A vacancy with 15 nuclei, in a field

An electron spin 1/2 has H = 300 Sᶻ + Σ A S·I (model values, MHz) with 3 × ¹⁴N (I = 1, A = 60), 6 × ¹⁴N (I = 1, A = 20) and 6 × ¹¹B (I = 3/2, A = 1). Bound the lowest energy E at M = Sᶻ + Σ Iᶻ = −15/2, −1/2 and 25/2.

Bounds are rounded outwards (lower ones down, upper ones up), and the pieces' minima and the coefficients in Hψ/ψ are rounded down. Gains and percentages come from the printed bounds.

A star of bonds has no sign problem, so by Perron–Frobenius each group's total spin K is maximal in the lowest state, K = (3, 6, 9). Give each a piece A S·K + βSᶻ − μm, with m = Sᶻ + Kᶻ. These sum to H − μM if Σβ = 300 + 2μ, and then E ≥ μM + the sum of their minima. Their lower Breit–Rabi levels are −A/4 − μm − ½√(A²(K+½)² + 2Aβm + β²), or AK/2 ± β/2 − μm in the stretched states m = ±(K+½). With μ = 0, β = (229, 69, 2) gives E ≥ −218.250 − 100.971 − 5.913 = −325.134 at every M.

Barta's bound is E ≥ min Hψ/ψ for any ψ > 0, with the off-diagonal elements made negative. View a group as 2K qubits with n up, and take ψ = Π zⁿ. To the diagonal energy, flip-flops add −Σ|A|z(2K − n)/2 with the electron up, and −Σ|A|n/(2z) with it down.

M = −15/2. The basis state Sᶻ = −1/2, Kᶻ = (3, −1, −9) gives E ≤ −(300 + 60×3 − 20×1 − 1×9)/2 = −225.5. With μ = −9 the minima are:
  A = 60, β = 79, at m = 5/2: −15 + 22.5 − ½√(210² + 23700 + 79²) ≥ −128.553
  A = 20, β = 202, at m = −1/2: −5 − 4.5 − ½√(130² − 4040 + 202²) ≥ −125.328
  A = 1, β = 1, at m = −19/2 (stretched): 4.5 − 0.5 − 85.5 ≥ −81.500
So E ≥ −128.553 − 125.328 − 81.500 + 67.5 = −267.881. With z = (1.5, 0.99, 0.025), Hψ/ψ is at least:
  electron up, Σn = 10: −393.525 + 75n₁ + 19.9n₂ + 0.512n₃, least at (0, 0, 10): −388.405
  electron down, Σn = 11: 4.5 − 50n₁ − 20.102n₂ − 20.5n₃, least at (6, 0, 5): −398
So E ≥ −398 by Barta. Diagonalizing 119 states certifies [−255.17, −255.16], with ⟨Kᶻ⟩ ≈ (2.31, −0.40, −9.00).

M = −1/2. The basis state Sᶻ = −1/2, Kᶻ = (3, 6, −9) gives E ≤ −(300 + 60×3 + 20×6 − 1×9)/2 = −295.5. With μ = −3 the minima are:
  A = 60, β = 221, at m = 5/2: −15 + 7.5 − ½√(210² + 66300 + 221²) ≥ −207.026
  A = 20, β = 65, at m = 11/2: −5 + 16.5 − ½√(130² + 14300 + 65²) ≥ −82.608
  A = 1, β = 8, at m = −19/2 (stretched): 4.5 − 4 − 28.5 ≥ −28.000
So E ≥ −207.026 − 82.608 − 28.000 + 1.5 = −316.134. With z = (1.6, 1.6, 0.032), Hψ/ψ is at least:
  electron up, Σn = 17: −484.788 + 78n₁ + 26n₂ + 0.516n₃, least at (0, 0, 17): −476.016
  electron down, Σn = 18: 4.5 − 48.75n₁ − 16.25n₂ − 16.125n₃, least at (6, 12, 0): −483
So E ≥ −483 by Barta. Diagonalizing 181 states certifies [−306.9665, −306.9664], with ⟨Kᶻ⟩ ≈ (2.98, 6.00, −9.00).

M = 25/2. The basis state Sᶻ = −1/2, Kᶻ = (3, 6, 4) gives E ≤ −(300 + 60×3 + 20×6 + 1×4)/2 = −302. With μ = −0.4 the minima are:
  A = 60, β = 217.2, at m = 5/2: −15 + 1 − ½√(210² + 65160 + 217.2²) ≥ −211.760
  A = 20, β = 63, at m = 11/2: −5 + 2.2 − ½√(130² + 13860 + 63²) ≥ −95.979
  A = 1, β = 19, at m = 5/2: −0.25 + 1 − ½√(9.5² + 95 + 19²) ≥ −10.936
So E ≥ −211.760 − 95.979 − 10.936 − 5 = −323.675. With z = (2.79, 10.4, 227), Hψ/ψ is at least:
  electron up, Σn = 30: −3797.7 + 113.7n₁ + 114n₂ + 114n₃, least at (6, 12, 12): −379.5
  electron down, Σn = 31: 4.5 − 40.753n₁ − 10.962n₂ − 0.503n₃, least at (6, 12, 13): −378.101
So E ≥ −379.5 by Barta. Diagonalizing 49 states certifies [−313.2705, −313.2704], with ⟨Kᶻ⟩ ≈ (2.98, 5.99, 4.00).

Each bound's distance from the upper end of E's enclosure, relative to that end's gain below the basis state. The last two bounds optimize a log ψ that is quadratic in the n's:
M | gain | pieces | Barta | quadratic, lower | quadratic, upper
−15/2 | 29.66 | 43% | 482% | −260.71 (19%) | −254.97 (0.64%)
−1/2 | 11.4664 | 80% | 1535% | −312.32 (47%) | −306.9664 (<0.01%)
25/2 | 11.2704 | 92% | 588% | −315.89 (23%) | −313.2703 (<0.01%)